Proving Temple's hypothesis for ¹Σ⁺, ³Σ⁺ and ³Π in BeH₃⁵⁺ (line with spacings R, 2R/3 and R, R = 1.25 bohr)

Two electrons move in the continuum around fixed nuclei: Be, H(1), H(2) and H(3) lie on a line in that order, with spacings R, 2R/3 and R, where R = 1.25. In atomic units Ĥ = h₁ + h₂ + 1/r₁₂, with h = −∇²/2 − 4/r_Be − 1/r_H(1) − 1/r_H(2) − 1/r_H(3). Energies omit the nuclear repulsion, 1/0.8333 + 1/1.25 + 4/1.25 + 1/2.0833 + 4/2.0833 + 4/3.3333 ≈ 8.800. The point group is C∞v, of whose rotations about the z axis only multiples of 45° are used to sort the states. In each of the sectors ¹Σ⁺ (totally symmetric), ³Σ⁺ and ³Π (transforming like x), the levels are E₀ ≤ E₁ ≤ …, with each multiplet counted once. How much repulsion must a bound on E₁ keep for Temple's inequality to bound E₀?

Bounds are rounded outwards (lower ones and ρ down, upper ones up). Gaps and widths come from the printed numbers, and the gaps are rounded up.

For a normalized ψ of K symmetrized correlated Gaussians, λ = ⟨Ĥ⟩ is an upper bound and r = (Ĥ − λ)ψ is the residual. If λ < ρ ≤ E₁, then (Ĥ − E₀)(Ĥ − ρ) ≥ 0, which gives Temple's E₀ ≥ λ − ‖r‖²/(ρ − λ). Even with half its kinetic energy, h is certified to stay above −19.8. So with T the electrons' kinetic energy and any s > 0, Ĥ + c ≥ (T + s)/2 for c = 39.6 + s/2. Dividing the product by Ĥ + c discounts the residual's short wavelengths, and gives the weighted bound E₀ ≥ λ − μ(ρ + c)/(ρ − λ) for a certified μ ≥ 2⟨r|(T + s)⁻¹|r⟩. Both norms are rounded up far enough to cover the rounding of λ.

The states of h below −1.55 are counted by the eigenvalues above 1 of its Birman–Schwinger kernel. Expanding that in 1540 Sturmians, with a bound on the rest, shows that eigenvalue number 19 is at most 0.96, so there are only 18: 8×σ + 4×π + δ. Gaussian orbitals |i⟩ approximate those, and 6×σ + δ + 2×π more, marked °, allow for correlation. Bounds on their residuals prove h ≥ Σ eᵢ|i⟩⟨i| − 1.55(1 − P), where P projects on all 30. These are the main ones used below, with their radius about the centre of charge, their mean inverse distance from each kind of centre (which shows where they sit) and their e:

orbital | √⟨r²⟩ | ⟨1/r_Be⟩ | ⟨1/r_H(1)⟩ | ⟨1/r_H(2)⟩ | ⟨1/r_H(3)⟩ | e
1σ | 1.03 | 3.99 | 0.81 | 0.48 | 0.30 | −9.591
2σ | 0.991 | 0.88 | 1.64 | 1.13 | 0.50 | −4.651
1π | 1.43 | 1.03 | 0.75 | 0.51 | 0.32 | −3.463
3σ | 1.70 | 0.70 | 0.84 | 1.15 | 0.84 | −3.286
4σ | 2.0 | 1.06 | 0.53 | 0.40 | 0.28 | −3.100
2π | 1.9 | 0.59 | 0.67 | 0.67 | 0.46 | −2.406
5σ | 2.2 | 0.56 | 0.76 | 0.73 | 0.74 | −2.383
6σ | 2.4 | 0.54 | 0.59 | 0.55 | 0.69 | −2.046
3π | 2.9 | 0.51 | 0.45 | 0.36 | 0.27 | −1.824
4π | 2.7 | 0.44 | 0.44 | 0.48 | 0.49 | −1.630
9σ° | 2.2 | 0.72 | 1.08 | 0.97 | 0.69 | −1.103
5π° | 1.7 | 1.31 | 0.90 | 0.57 | 0.34 | −0.860
10σ° | 2.2 | 0.81 | 1.51 | 0.72 | 0.93 | −0.741
6π° | 2.0 | 1.39 | 0.74 | 0.47 | 0.30 | −0.569
14σ° | 1.2 | 3.53 | 1.59 | 0.73 | 0.42 | 2.666

Without repulsion a configuration has its bare energy, the sum of its e. A state with an electron outside P is only known to lie above −9.591 − 1.55 = −11.141, a ceiling on every bound from these orbitals. Bazley's projection restores part of the repulsion: by Cauchy–Schwarz, 1/r₁₂ is at least the operator that is (Q r₁₂ Q)⁻¹ on a set Q of configurations and 0 elsewhere, so that replacement lowers every level. A bound is set either by an eigenvalue of the matrix inside Q or by something left outside. Q starts from the lowest two configurations. Each later step adds the lowest one outside if that holds the bound down, and otherwise the one that gains most at that step. The first few give a certificate: with their bare energies D on a diagonal and a rounded matrix M ≥ Q r₁₂ Q, completing squares in D + M⁻¹ − x leaves as many negative ones as there are eigenvalues below x. That is done with the exact M⁻¹ and shown rounded, without terms under 0.0005, and rounding M and x can leave it a little below the table's row for the same configurations. The conclusions use each table's last row, and not these short certificates. Each table also shows how far below λ the two bounds on E₀ fall with that ρ, rounded up.

¹Σ⁺ has 14·15/2 (σ⊗σ) + 6·7/2 (π⊗π) + 2·3/2 (δ⊗δ) = 129 configurations. With K = 128 (6.5 s), λ = −16.8452459, ‖r‖² = 1.27, s = 10, c = 44.6 and μ = 2.65×10⁻⁶.

added to Q | its bare energy | ρ set by | ρ | ρ − λ | Temple gap | weighted gap
nothing |  | 1σ 2σ | −14.242 | 2.6032459 | 0.488 | 0.0000310
(1σ)² | −9.591 − 9.591 = −19.182 | 1σ 2σ | −14.242 | 2.6032459 | 0.488 | 0.0000310
1σ 2σ | −9.591 − 4.651 = −14.242 | Q's matrix | −13.554 | 3.2912459 | 0.386 | 0.0000250
1σ 3σ | −9.591 − 3.286 = −12.877 | Q's matrix | −13.520 | 3.3252459 | 0.382 | 0.0000248
1σ 6σ | −9.591 − 2.046 = −11.637 | Q's matrix | −13.510 | 3.3352459 | 0.381 | 0.0000248
1σ 10σ° | −9.591 − 0.741 = −10.332 | Q's matrix | −13.503 | 3.3422459 | 0.380 | 0.0000247
1σ 14σ° | −9.591 + 2.666 = −6.925 | Q's matrix | −13.494 | 3.3512459 | 0.379 | 0.0000246
all 129 |  | Q's matrix | −13.462 | 3.3832459 | 0.376 | 0.0000244

Dropping the repulsion already gives ρ > λ. For the first three, with x = −13.521:

rows of M | rows of M⁻¹, to four decimals | diagonal of D + M⁻¹ − x
0.550  −0.098  −0.037 | 1.8482  0.1439  0.0650 | −3.8128
−0.098  1.478  −0.486 | 0.1439  0.7427  0.1721 | 0.0217
−0.037  −0.486  2.128 | 0.0650  0.1721  0.5104 | 1.1544

The quadratic form is about −3.813(v₁ − 0.038v₂ − 0.017v₃)² + 1.155(v₃ + 0.151v₂)² + 0.0008v₂². Outside Q nothing is below 1σ 4σ at −12.691, so E₁ ≥ −13.521, against the table's −13.520.

³Σ⁺ has 14·13/2 (σ⊗σ) + 6·5/2 (π⊗π) + 2·1/2 (δ⊗δ) = 107 configurations. With K = 256 (27 s), λ = −13.513478, ‖r‖² = 0.922, s = 10, c = 44.6 and μ = 7.37×10⁻⁶.

added to Q | its bare energy | ρ set by | ρ | ρ − λ | Temple gap | weighted gap
nothing |  | 1σ 3σ | −12.877 | 0.636478 | 1.45 | 0.000368
1σ 2σ | −9.591 − 4.651 = −14.242 | 1σ 3σ | −12.877 | 0.636478 | 1.45 | 0.000368
1σ 3σ | −9.591 − 3.286 = −12.877 | 1σ 4σ | −12.691 | 0.822478 | 1.13 | 0.000286
1σ 4σ | −9.591 − 3.100 = −12.691 | Q's matrix | −12.370 | 1.143478 | 0.807 | 0.000208
1σ 5σ | −9.591 − 2.383 = −11.974 | Q's matrix | −12.352 | 1.161478 | 0.794 | 0.000205
1σ 6σ | −9.591 − 2.046 = −11.637 | Q's matrix | −12.339 | 1.174478 | 0.786 | 0.000203
1σ 9σ° | −9.591 − 1.103 = −10.694 | Q's matrix | −12.334 | 1.179478 | 0.782 | 0.000202
all 107 |  | Q's matrix | −12.305 | 1.208478 | 0.763 | 0.000197

Dropping the repulsion already gives ρ > λ. For the first three, with x = −12.371:

rows of M | rows of M⁻¹, to four decimals | diagonal of D + M⁻¹ − x
1.520  −0.450  0.011 | 0.7013  0.1469  0.0120 | −1.1697
−0.450  2.162  −0.171 | 0.1469  0.4977  0.0577 | −0.0083
0.011  −0.171  1.448 | 0.0120  0.0577  0.6973 | 0.3773

The quadratic form is about −1.170(v₁ − 0.126v₂ − 0.010v₃)² + 0.377(v₃ + 0.157v₂)² + 0.0009v₂². Outside Q nothing is below 1σ 5σ at −11.974, so E₁ ≥ −12.371, against the table's −12.370.

³Π has 14·6 (σ⊗π) + 6·2 (π⊗δ) = 96 configurations. With K = 256 (48 s), λ = −12.193622, ‖r‖² = 1.30, s = 10, c = 44.6 and μ = 1.72×10⁻⁵. This ψ also reaches ³Φ, which Bazley's bound puts above −11.141.

added to Q | its bare energy | ρ set by | ρ | ρ − λ | Temple gap | weighted gap
nothing |  | 1σ 2π | −11.997 | 0.196622 | 6.62 | 0.002853
1σ 1π | −9.591 − 3.463 = −13.054 | 1σ 2π | −11.997 | 0.196622 | 6.62 | 0.002853
1σ 2π | −9.591 − 2.406 = −11.997 | Q's matrix | −11.511 | 0.682622 | 1.91 | 0.000834
1σ 5π° | −9.591 − 0.860 = −10.451 | Q's matrix | −11.496 | 0.697622 | 1.87 | 0.000817
1σ 4π | −9.591 − 1.630 = −11.221 | Q's matrix | −11.482 | 0.711622 | 1.83 | 0.000801
1σ 6π° | −9.591 − 0.569 = −10.160 | Q's matrix | −11.478 | 0.715622 | 1.82 | 0.000797
4σ 2π | −3.100 − 2.406 = −5.506 | Q's matrix | −11.477 | 0.716622 | 1.82 | 0.000796
all 96 |  | Q's matrix | −11.468 | 0.725622 | 1.80 | 0.000786

Dropping the repulsion already gives ρ > λ. For the first three, with x = −11.497:

rows of M | rows of M⁻¹, to four decimals | diagonal of D + M⁻¹ − x
1.297  −0.281  −0.054 | 0.7978  0.1125  0.0580 | −0.7592
−0.281  2.178  −0.358 | 0.1125  0.4946  0.1275 | −0.0054
−0.054  −0.358  1.436 | 0.0580  0.1275  0.7304 | 1.7764

The quadratic form is about 1.776(v₃ + 0.033v₁ + 0.072v₂)² − 0.761(v₁ − 0.142v₂)² + 0.0009v₂². Outside Q nothing is below 1σ 3π at −11.415, so E₁ ≥ −11.497, against the table's −11.496.

Below, E₀ is enclosed by λ and the smallest gap. Separate Ritz calculations bound E₁ from above. The width of E₀'s enclosure is given relative to the ionization energy (the ion's ground energy, from a separate trial function, less this level's upper bound: −9.590 + 16.845 = 7.255 for ¹Σ⁺, −9.590 + 13.513 = 3.923 for ³Σ⁺, −9.590 + 12.193 = 2.603 for ³Π).

sector | leading configurations of E₀ → E₁ (uncertified) | E₀ | width | E₁ | E₁ − E₀
¹Σ⁺ | (1σ)² (98%) → 1σ 2σ (94%) | [−16.8452703, −16.8452459] | 0.00034% | [−13.462, −13.439] | [3.383, 3.407]
³Σ⁺ | 1σ 2σ (97%) → 1σ 3σ (89%) | [−13.513675, −13.513478] | 0.0050% | [−12.305, −12.292] | [1.208, 1.222]
³Π | 1σ 1π (94%) → 1σ 2π (91%) | [−12.194408, −12.193622] | 0.030% | [−11.468, −11.443] | [0.725, 0.752]

The second Ritz value of ψ's Gaussians, −13.408 in ¹Σ⁺, is above E₁ and would be a false ρ. The lowest triplet is ³Σ⁺, as the same methods give ³Π ≥ −12.194408 and at least −11.141 in every other sector.